Two electrons and a fixed charge of −1 in a cavity of radius 1: a lower bound from the local energy, built term by term

Electrons 1 and 2 move around a fixed centre of charge −1. Their distances from it are a and b, and from each other u, and ∇ acts on the coordinates of both. A hard wall confines them to a ≤ 1 and b ≤ 1. E is the ground-state energy. In atomic units
  H = −∇²/2 + V, with V = 1/a + 1/b + 1/u.
A large variational calculation gives E ≈ 16.1841 (computed). The task is to prove a lower bound without a basis set.

The configurations are |a − b| ≤ u ≤ a + b, with a ≤ 1 and b ≤ 1. The cosines of the triangle's angles at 1, 2 and the centre are c₁ = (a² + u² − b²)/(2au), c₂ = (b² + u² − a²)/(2bu) and c = (a² + b² − u²)/(2ab). The lowest state is unique and has no nodes, so it is a function of a, b and u that is symmetric in a and b. With Δ = ∇²,
  |∇a|² = 1, |∇b|² = 1, |∇u|² = 2, ∇a·∇b = 0, ∇a·∇u = c₁, ∇b·∇u = c₂, Δa = 2/a, Δb = 2/b, Δu = 4/u.

The local energy of φ = exp(−S) is
  W = Hφ/φ = V + ΔS/2 − |∇S|²/2.
For any state ψ of this form, integration by parts gives ⟨ψ|H − W|ψ⟩ = ∫|∇ψ − ψ∇φ/φ|²/2 ≥ 0, so E ≥ inf W (Barta's inequality). Here S must be finite inside the region. It may have cusps, but no kink across a surface, which would add a delta function to W. W is concave in the coefficients of S, so optimizing them is a convex problem with one constraint for each configuration, and only a few constraints are active. Adding a multiple of f to S changes W at the rate Δf/2 − ∇S·∇f. It can raise the best bound by at most its coefficient times the sum of these rates, weighted by the active constraints' Lagrange multipliers. Limits are for ε → 0⁺. Where W diverges, the constraint is that its leading coefficient is not negative, and the rates are those of that coefficient. The rates use the printed coefficients. Multipliers and optimized values are only computed. The multipliers add up to 1, apart from those where W diverges, and negligible ones are left out. “Proved” means that W ≥ the bound, with its denominators cleared, was verified rigorously for all configurations by Bernstein subdivision. Proved bounds are rounded down, and the gaps and their percentages come from the bounds and E as printed.

Start with S = α(a + b) + βu + γ(ln(1 − a²) + ln(1 − b²)), for which
  W = (α + 1)/a + (α + 1)/b + (2β + 1)/u − β² − 3γ/(1 − a²) − 2γa²/(1 − a²)² − 3γ/(1 − b²) − 2γb²/(1 − b²)² − (α − 2γa/(1 − a²))²/2 − (α − 2γb/(1 − b²))²/2 − βc₁(α − 2γa/(1 − a²)) − βc₂(α − 2γb/(1 − b²)).
With γ = −1, β = −0.2 and α = 0.4, E ≥ 13.5 is proved, which leaves a gap of 2.7 to the computed E.
At the optimum, the active constraints are:
  (1) a = 0.55, b = 0.55, u = 0.81 (95° apart as seen from the centre): multiplier 1
  (2) a = 1 − ε, b = 1 − ε, u = ε (electrons 1 and 2 together, both at the wall): ε²W → −γ² − γ, multiplier 5.3
Constraint (1) lies on a = b, where
  W = −β²(4b² − u²)/(4b²) + 2(α + 1)/b + (2β + 1)/u − 6γ/(1 − b²) − 4γb²/(1 − b²)² − (α + 0.5βu/b − 2γb/(1 − b²))².

Each new term comes from a scan of simple ones, with constants sized from the variational wave function. Every candidate in turn is added, with all the coefficients roughly optimized, and one is picked by how much of the gap it closes, with a penalty for a long Δf. The other candidates shown are sampled afterwards, favouring those that gain, but leaving out any that beat it or nearly tie. Pairs of the candidates shown are tried too, though some may be skipped. A pair is kept only if it looks clearly better than those tried that include the term picked and have no tiny coefficient. The search also tries dropping a term that it added earlier, or changing any constant in it. These tries are reported only when they are adopted.

Round 1. About 130 candidates are tried for a term δf, including these:
  f = abu/(2 + a + b + u)³.
  f = a² + b², Δf = 12.
  f = (a − u)/(5 + a + u) + (b − u)/(5 + b + u).
  f = 1/(3 + a + b), Δf = −2/(a(3 + a + b)²) − 2/(b(3 + a + b)²) + 4/(3 + a + b)³.
  f = a²/(2 + a) + b²/(2 + b), Δf = 6/(2 + a) − 6a/(2 + a)² + 2a²/(2 + a)³ + 6/(2 + b) − 6b/(2 + b)² + 2b²/(2 + b)³.
  f = (a² − b²)², Δf = 8a² + 8b².
With all the coefficients optimized again:
  f | rates at (1), (2) | weighted sum | best δ | bound
  abu/(2 + a + b + u)³ | −0.0088, 0 | −0.0088 | −20 | 13.72
  a² + b² | 2.0, 0 | 2 | 1.2 | 15.82
  (a − u)/(5 + a + u) + (b − u)/(5 + b + u) | 0.049, 0 | 0.049 | 1.7 | 13.62
  1/(3 + a + b) | 0.030, 0 | 0.03 | 27 | 14.34
  a²/(2 + a) + b²/(2 + b) | 0.47, 0 | 0.47 | 3.6 | 15.27
  (a² − b²)² | 2.4, 0 | 2.4 | 0.43 | 14.43
Keep a² + b², so that S = α(a + b) + βu + γ(ln(1 − a²) + ln(1 − b²)) + δ(a² + b²).
With δ = 1.17, γ = −1, β = −0.2 and α = −0.865, E ≥ 15.81 is proved, which leaves a gap of 0.37.
At the optimum, the active constraints are:
  (1) a = 0.51, b = 0.3, u = 0.81 (in line on opposite sides of the centre): multiplier 0.66
  (2) a = 0.77, b = 0.77, u = 0.71 (55° apart as seen from the centre): multiplier 0.34
  (3) a = 1 − ε, b = 1 − ε, u = ε (electrons 1 and 2 together, both at the wall): ε²W → −γ² − γ, multiplier 2.1
Constraint (1) lies on a = b + ℓ, u = 2b + ℓ for some ℓ, where
  W = (α + 1)/b + 6δ − 3γ/((1 + b + ℓ)(1 − b − ℓ)) − 2γ(b + ℓ)²/((1 + b + ℓ)²(1 − b − ℓ)²) − 3γ/(1 − b²) − 2γb²/(1 − b²)² + (2β + 1)/(2b + ℓ) + (α + 1)/(b + ℓ) − (α + β + 2δ(b + ℓ) − 2γ(b + ℓ)/((1 + b + ℓ)(1 − b − ℓ)))²/2 − (α + β + 2δb − 2γb/(1 − b²))²/2.

Round 2. About 120 candidates are tried for a term ηf, including these:
  f = ln(0.2 + (a − b)²), Δf = 4(a − b)/(a(0.2 + (a − b)²)) − 4(a − b)/(b(0.2 + (a − b)²)) + 4/(0.2 + (a − b)²) − 8(a − b)²/(0.2 + (a − b)²)².
  f = u²/(1 + a + b)², Δf = 12/(1 + a + b)² − 4u²/(a(1 + a + b)³) − 4u²/(b(1 + a + b)³) − 8u(c₁ + c₂)/(1 + a + b)³ + 12u²/(1 + a + b)⁴.
  f = u², Δf = 12.
  f = u²/(0.3 + a + b)², Δf = 12/(0.3 + a + b)² − 4u²/(a(0.3 + a + b)³) − 4u²/(b(0.3 + a + b)³) − 8u(c₁ + c₂)/(0.3 + a + b)³ + 12u²/(0.3 + a + b)⁴.
  f = ln(1 + a − b + u) + ln(1 − a + b + u), Δf = 2/(a(1 + a − b + u)) − 2/(b(1 + a − b + u)) + 4/(u(1 + a − b + u)) − 2(2 + c₁ − c₂)/(1 + a − b + u)² − 2/(a(1 − a + b + u)) + 2/(b(1 − a + b + u)) + 4/(u(1 − a + b + u)) − 2(2 − c₁ + c₂)/(1 − a + b + u)².
With all the coefficients optimized again:
  f | rates at (1), (2), (3) | weighted sum | best η | bound
  ln(0.2 + (a − b)²) | 0.79, 10, 0 | 3.9 | 0.0063 | 15.83
  u²/(1 + a + b)² | −0.56, 0.38, 0 | −0.24 | −0.15 | 15.83
  u² | 3.1, 0.39, 0 | 2.2 | 0.064 | 15.92
  u²/(0.3 + a + b)² | −3.0, 1.0, 0 | −1.6 | −0.078 | 15.89
  ln(1 + a − b + u) + ln(1 − a + b + u) | −0.19, −2.7, 0 | −1.0 | −0.21 | 15.99
Keep ln(1 + a − b + u) + ln(1 − a + b + u), so that S = α(a + b) + βu + γ(ln(1 − a²) + ln(1 − b²)) + δ(a² + b²) + η(ln(1 + a − b + u) + ln(1 − a + b + u)).
With η = −0.21, δ = 1.1, γ = −1, β = −0.03 and α = −0.764, E ≥ 15.991 is proved, which leaves a gap of 0.19.
At the optimum, the active constraints are:
  (1) a = 0.654, b = 0.296, u = 0.95 (in line on opposite sides of the centre): multiplier 0.4
  (2) a = 0.69, b = 0.69, u = 0.64 (55° apart as seen from the centre): multiplier 0.36
  (3) a = 0.72, b = 0.21, u = 0.51 (in line on the same side of the centre): multiplier 0.24
  (4) a = 1 − ε, b = 1 − ε, u = ε (electrons 1 and 2 together, both at the wall): ε²W → −γ² − γ, multiplier 3.2

Round 3. About 120 candidates are tried for a term ζf, including these:
  f = u²/(2 + a + b + u), Δf = 12/(2 + a + b + u) − 2u²/(a(2 + a + b + u)²) − 2u²/(b(2 + a + b + u)²) − 4u(3 + c₁ + c₂)/(2 + a + b + u)² + 4u²(2 + c₁ + c₂)/(2 + a + b + u)³.
  f = (a − u)²/(0.5 + a + u)² + (b − u)²/(0.5 + b + u)².
  f = 1/(5 + a + u) + 1/(5 + b + u), Δf = −2/(a(5 + a + u)²) − 4/(u(5 + a + u)²) + 2(3 + 2c₁)/(5 + a + u)³ − 2/(b(5 + b + u)²) − 4/(u(5 + b + u)²) + 2(3 + 2c₂)/(5 + b + u)³.
  f = u²/(5 + a + b + u), Δf = 12/(5 + a + b + u) − 2u²/(a(5 + a + b + u)²) − 2u²/(b(5 + a + b + u)²) − 4u(3 + c₁ + c₂)/(5 + a + b + u)² + 4u²(2 + c₁ + c₂)/(5 + a + b + u)³.
  f = (a − u)²/(5 + a + u) + (b − u)²/(5 + b + u).
With all the coefficients optimized again:
  f | rates at (1), (2), (3), (4) | weighted sum | best ζ | bound
  u²/(2 + a + b + u) | −0.36, 0.56, 0.59, 0 | 0.20 | 0.047 | 16.000
  (a − u)²/(0.5 + a + u)² + (b − u)²/(0.5 + b + u)² | −1.3, 1.2, 1.0, 0 | 0.15 | no gain (meaning under about 1% of what is left to gain)
  1/(5 + a + u) + 1/(5 + b + u) | 0.028, 0.093, −0.093, 0 | 0.022 | 3.2 | 16.058
  u²/(5 + a + b + u) | −0.11, 0.34, 0.36, 0 | 0.16 | 0.11 | 16.006
  (a − u)²/(5 + a + u) + (b − u)²/(5 + b + u) | −0.56, 0.59, 0.44, 0 | 0.094 | no gain
Keep 1/(5 + a + u) + 1/(5 + b + u), so that S = α(a + b) + βu + γ(ln(1 − a²) + ln(1 − b²)) + δ(a² + b²) + η(ln(1 + a − b + u) + ln(1 − a + b + u)) + ζ(1/(5 + a + u) + 1/(5 + b + u)).
With ζ = 3.2, η = −0.16, δ = 1.11, γ = −1, β = 0.076 and α = −0.702, E ≥ 16.055 is proved, which leaves a gap of 0.13.
At the optimum, the active constraints are:
  (1) a = 0.695, b = 0.695, u = 0.691 (60° apart as seen from the centre): multiplier 0.35
  (2) a = 0.65, b = 0.2, u = 0.45 (in line on the same side of the centre): multiplier 0.22
  (3) a = 0.68, b = 0.68, u = 1.36 (in line on opposite sides of the centre): multiplier 0.22
  (4) a = 0.3, b = 0.3, u = 0.6 (in line on opposite sides of the centre): multiplier 0.17
  (5) a = 0.62, b = 0.24, u = 0.64 (84° apart as seen from the centre): multiplier 0.04
  (6) a = 1 − ε, b = 1 − ε, u = ε (electrons 1 and 2 together, both at the wall): ε²W → −γ² − γ, multiplier 3.2
Constraint (3) lies on a = b, u = 2b, where
  W = (4α + 2β + 5)/(2b) + 6δ + 2η/(b(1 + 2b)) − 4η/(1 + 2b)² − 6γ/(1 − b²) − 4γb²/(1 − b²)² − 4ζ/(b(5 + 3b)²) + 10ζ/(5 + 3b)³ − (α + β + 2δb + 2η/(1 + 2b) − 2γb/(1 − b²) − 3ζ/(5 + 3b)²)².

Round 4. About 100 candidates are tried for a term κf, including these:
  f = au + bu, Δf = 4a/u + 2u/a + 4b/u + 2u/b + 2c₁ + 2c₂.
  f = ab, Δf = 2a/b + 2b/a.
  f = abu/(5 + a + b + u)².
  f = u²/(3 + a + b)², Δf = 12/(3 + a + b)² − 4u²/(a(3 + a + b)³) − 4u²/(b(3 + a + b)³) − 8u(c₁ + c₂)/(3 + a + b)³ + 12u²/(3 + a + b)⁴.
  f = (a² − b²)².
  f = a²b², Δf = 6a² + 6b².
  f = a²/(0.5 + a) + b²/(0.5 + b), Δf = 6/(0.5 + a) − 6a/(0.5 + a)² + 2a²/(0.5 + a)³ + 6/(0.5 + b) − 6b/(0.5 + b)² + 2b²/(0.5 + b)³.
With all the coefficients optimized again:
  f | rates at (1), (2), (3), (4), (5), (6) | weighted sum | best κ | bound
  au + bu | −1.6, 3.4, −8.8, 7.5, 4.3, 0 | −0.30 | no gain
  ab | −2.6, 2.8, −2.2, 1.9, 2.3, 0 | −0.36 | −0.068 | 16.063
  abu/(5 + a + b + u)² | −0.029, 0.022, −0.062, 0.039, 0.037, 0 | −0.011 | −0.34 | 16.060
  u²/(3 + a + b)² | 0.12, 0.25, −0.52, 0.24, 0.15, 0 | 0.029 | no gain
  (a² − b²)² | 3.9, −0.66, 3.7, 0.72, −0.12, 0 | 2.2 | 0.027 | 16.094
  a²b² | −1.6, 1.2, −1.1, 0.52, 1.1, 0 | −0.41 | −0.050 | 16.066
  a²/(0.5 + a) + b²/(0.5 + b) | −2.81, 2.29, −2.34, 4.77, 2.39, 0 | −0.088 | −0.11 | 16.061
Keep (a² − b²)², so that S = α(a + b) + βu + γ(ln(1 − a²) + ln(1 − b²)) + δ(a² + b²) + η(ln(1 + a − b + u) + ln(1 − a + b + u)) + ζ(1/(5 + a + u) + 1/(5 + b + u)) + κ(a² − b²)².
With κ = 0.03, ζ = 4.6, η = −0.11, δ = 1.1, γ = −1, β = 0.09 and α = −0.646, E ≥ 16.09 is proved, which leaves a gap of 0.094.
At the optimum, the active constraints are:
  (1) a = 0.747, b = 0.327, u = 1.074 (in line on opposite sides of the centre): multiplier 0.34
  (2) a = 0.69, b = 0.69, u = 0.69 (60° apart as seen from the centre): multiplier 0.3
  (3) a = 0.73, b = 0.32, u = 0.93 (119° apart as seen from the centre): multiplier 0.19
  (4) a = 0.3, b = 0.3, u = 0.49 (110° apart as seen from the centre): multiplier 0.17
  (5) a = 1 − ε, b = 1 − ε, u = ε (electrons 1 and 2 together, both at the wall): ε²W → −γ² − γ, multiplier 2.7
  (6) a = ε, b = ε, u = ε² (both at the centre, in the same direction from the centre): ε²W → 2β − 4ζ/25 + 4η + 1, multiplier 0.26

Round 5. About 100 candidates are tried for a term νf, including these:
  f = (a − u)/(0.5 + a + u) + (b − u)/(0.5 + b + u).
  f = 1/(0.5 + a + b + u), Δf = −2/(a(0.5 + a + b + u)²) − 2/(b(0.5 + a + b + u)²) − 4/(u(0.5 + a + b + u)²) + 4(2 + c₁ + c₂)/(0.5 + a + b + u)³.
  f = a²u² + b²u², Δf = 12a² + 12b² + 12u² + 8auc₁ + 8buc₂.
  f = abu, Δf = 4ab/u + 2au/b + 2bu/a + 2ac₂ + 2bc₁.
  f = ln(0.3 + a²) + ln(0.3 + b²), Δf = 6/(0.3 + a²) − 4a²/(0.3 + a²)² + 6/(0.3 + b²) − 4b²/(0.3 + b²)².
  f = ln(0.1 + a²) + ln(0.1 + b²), Δf = 6/(0.1 + a²) − 4a²/(0.1 + a²)² + 6/(0.1 + b²) − 4b²/(0.1 + b²)².
  f = (a − u)/(1 + a + u) + (b − u)/(1 + b + u).
The rates are left out, because not all their weighted sums are reliable.
With all the coefficients optimized again:
  f | best ν | bound
  (a − u)/(0.5 + a + u) + (b − u)/(0.5 + b + u) | −0.0086 | 16.099
  1/(0.5 + a + b + u) | −0.0075 | 16.101
  a²u² + b²u² | 0.0046 | 16.100
  abu | 0.017 | 16.100
  ln(0.3 + a²) + ln(0.3 + b²) | 0.033 | 16.099
  ln(0.1 + a²) + ln(0.1 + b²) | 0.030 | 16.117
  (a − u)/(1 + a + u) + (b − u)/(1 + b + u) | −0.019 | 16.098
Keep ln(0.1 + a²) + ln(0.1 + b²), so that S = α(a + b) + βu + γ(ln(1 − a²) + ln(1 − b²)) + δ(a² + b²) + η(ln(1 + a − b + u) + ln(1 − a + b + u)) + ζ(1/(5 + a + u) + 1/(5 + b + u)) + κ(a² − b²)² + ν(ln(0.1 + a²) + ln(0.1 + b²)).
With ν = 0.03, κ = 0.03, ζ = 4.5, η = −0.113, δ = 1.147, γ = −1, β = 0.086 and α = −0.784, E ≥ 16.116 is proved, which leaves a gap of 0.068.

So far, S = −0.784(a + b) + 0.086u − (ln(1 − a²) + ln(1 − b²)) + 1.147(a² + b²) − 0.113(ln(1 + a − b + u) + ln(1 − a + b + u)) + 4.5(1/(5 + a + u) + 1/(5 + b + u)) + 0.03(a² − b²)² + 0.03(ln(0.1 + a²) + ln(0.1 + b²))
gives E ≥ 16.116. The gap is 2.5% of the first one. Optimized, all the terms give 16.117, and leaving out one that was added earlier would give:
  without a² + b²: 15.50
  without ln(1 + a − b + u) + ln(1 − a + b + u): 16.065
  without 1/(5 + a + u) + 1/(5 + b + u): 16.021
  without (a² − b²)²: 16.067

The search went further. Those steps are left out, as each gained little or was not proved, but they did lead to a better bound. The best one proved is E ≥ 16.124, which leaves a gap of 0.060, and comes from
  S = −0.7996(a + b) + 0.078u − (ln(1 − a²) + ln(1 − b²)) + 1.12(a² + b²) − 0.14(ln(1 + a − b + u) + ln(1 − a + b + u)) + 3.7(1/(5 + a + u) + 1/(5 + b + u)) + 0.043(a² − b²)² + 0.034(ln(0.1 + a²) + ln(0.1 + b²)) + 0.05a²b².